Quantum free energy of scalar vibrations on the bow-tie lattice with two types of bond at T = 1/10

The infinite bow-tie lattice has sites A and B in each cell (r₁,r₂). With a bare letter meaning cell 0, the bonds of type 1 are the translates of A–B, A–B(−1,0), A–B(0,−1) and A–B(−1,−1); those of type 2 are the translates of A–A(1,0). Each site has one displacement u, with mass 1. Bonds have energy ½κ(u − u′)², with κ = 1 on type 1 and 2 on type 2. With ħ and Boltzmann's constant 1, bound W, the excess of the quantum over the classical free energy per mode.

Bounds are rounded outwards (lower ones down, upper ones up), and the gaps between them come from the printed numbers.

W is the mean of g = T ln(sinh y/y), y = 5√x, over the eigenvalues x = ω² of D, the matrix of force constants. As a sum of T ln(1 + x/ν²) over Matsubara frequencies ν, g(x) has derivatives of alternating sign. The absolute entries of D map the site weights (2, 1) to (28, 12), at most 14 times as much, so x ≤ 14.

Summing the squares in a row of Dᵏ gives the diagonal of D²ᵏ.
At A, D²: 8² + 2×2² + 4×1² = 76; D⁴: 76² + 2×30² + 4×10² + 2×4² + 6×2² + 4×1² = 8036; D⁶: 768² + 2×384² + 4×89² + 2×88² + 4×33² + 2×32² + 4×12² + 2×8² + 8×4² + 4×3² + 4×1² = 939184.
At B, D²: 4² + 4×1² = 20; D⁴: 20² + 4×10² + 8×2² + 4×1² = 836; D⁶: 120² + 4×89² + 4×33² + 2×28² + 2×24² + 4×12² + 6×4² + 4×3² + 4×2² + 4×1² = 53888; D⁸: 836² + 4×784² + 4×420² + 2×296² + 2×208² + 4×108² + 4×92² + 2×74² + 4×56² + 4×36² + 4×12² + 6×8² + 2×6² + 12×4² + 4×1² = 4235300.

For k = 0, 1, …, the moments mₖ = ⟨xᵏ⟩ begin 1, 6, 48, 444, 4436, 46296, 496536, 5426392. The means of (14 − x)xᵏ begin 8, 36, 228, 1780, 15808, 151608.

A Gauss, Radau or Lobatto rule replaces the spectrum by a few weighted nodes with the same moments up to order K, fixing none, one or both ends of x's range as nodes. The others are the roots of a polynomial that is orthogonal under the weight which vanishes at those ends. The rule integrates a Hermite interpolant of g, whose remainder has one sign, so rules with a node at 0 give lower bounds and the others upper bounds.
K = 1: Lobatto gives (4/7) g(0) + (3/7) g(14), so W ≥ 0.646.
   Gauss gives g(6), so W ≤ 0.905.
K = 2: Radau gives (1/4) g(0) + (3/4) g(8), so W ≥ 0.809.
   Radau gives (16/19) g(9/2) + (3/19) g(14) ≈ 0.6360 + 0.2382, so W ≤ 0.875.
K = 3: Lobatto gives (22/133) g(0) + (324/437) g(19/3) + (15/161) g(14) ≈ 0 + 0.6938 + 0.1406, so W ≥ 0.834.
   Gauss, from the roots of x² − 13x + 30, gives (4/7) g(3) + (3/7) g(10) ≈ 0.332 + 0.530, so W ≤ 0.862.
K = 4: Radau, from the roots of 15x² − 221x + 658, gives (26/329) g(0) + 0.5821 g(4.142) + 0.3389 g(10.59) ≈ 0 + 0.4169 + 0.4334, so W ≥ 0.8503.
   Radau, from the roots of 33x² − 377x + 756, gives 0.48707 g(2.595) + 0.47285 g(8.830) + (39/973) g(14) ≈ 0.2569 + 0.5422 + 0.0605, so W ≤ 0.8596.
K = 5: Lobatto, from the roots of 756x² − 10203x + 27239, gives 0.060239 g(0) + 0.53914 g(3.6650) + 0.380113 g(9.83108) + 0.020512 g(14) ≈ 0 + 0.3569 + 0.4650 + 0.0309, so W ≥ 0.8528.
   Gauss, from the roots of 78x³ − 1461x² + 7475x − 9354, gives 0.30734 g(1.861) + 0.42634 g(5.845) + 0.26632 g(11.025) ≈ 0.1293 + 0.3796 + 0.3489, so W ≤ 0.8578.
K = 6: Radau, from the roots of 4677x³ − 101634x² + 654924x − 1176338, gives 0.0413470 g(0) + 0.436291 g(3.000) + 0.312256 g(7.3982) + 0.210106 g(11.332) ≈ 0 + 0.25341 + 0.32152 + 0.27976, so W ≥ 0.8546.
   Radau, from the roots of 5743x³ − 97282x² + 432829x − 453011, gives 0.2298 g(1.518) + 0.4445 g(4.972) + 0.31516 g(10.449) + 0.01058 g(14) ≈ 0.0839 + 0.3576 + 0.3998 + 0.0160, so W ≤ 0.8573.

Gaps are relative to the last row's midpoint, W ≈ 0.856, and some odd K are skipped.
K | W ≥ | W ≤ | gap/W
6 | 0.8546 | 0.8573 | 0.32%
7 | 0.8550 | 0.8566 | 0.19%
8 | 0.85567 | 0.85645 | 0.091%
10 | 0.85599 | 0.85628 | 0.034%
12 | 0.85608 | 0.85619 | 0.013%
14 | 0.856120 | 0.856164 | 0.0051%
16 | 0.856133 | 0.856152 | 0.0022%
18 | 0.8561393 | 0.8561469 | 0.00089%
20 | 0.8561417 | 0.8561450 | 0.00039%
These rules and 20 exact moments took 0.2 s. The Wigner–Kirkwood series begins 5/2 − 50/3 + 46250/189 − 3465625/756 ≈ −4354, with growing terms. Over a range of T, K = 8 gives:
T | W ≥ | W ≤
2/5 | 0.479464 | 0.479466
1/5 | 0.686338 | 0.686427
1/10 | 0.85567 | 0.85645
1/20 | 0.9740 | 0.9760
1/40 | 1.0501 | 1.0531

Doubling the mass of every A changes the moments to 1, 4, 19, 97, 516, …, and K = 20 then gives 0.6749060 ≤ W′ ≤ 0.6749063. The reduced isotopic partition-function ratio r per A has ln r = 2(W − W′)/T, so 3.624708 ≤ ln r ≤ 3.624780, where Bigeleisen and Mayer's first-order formula gives 16.7.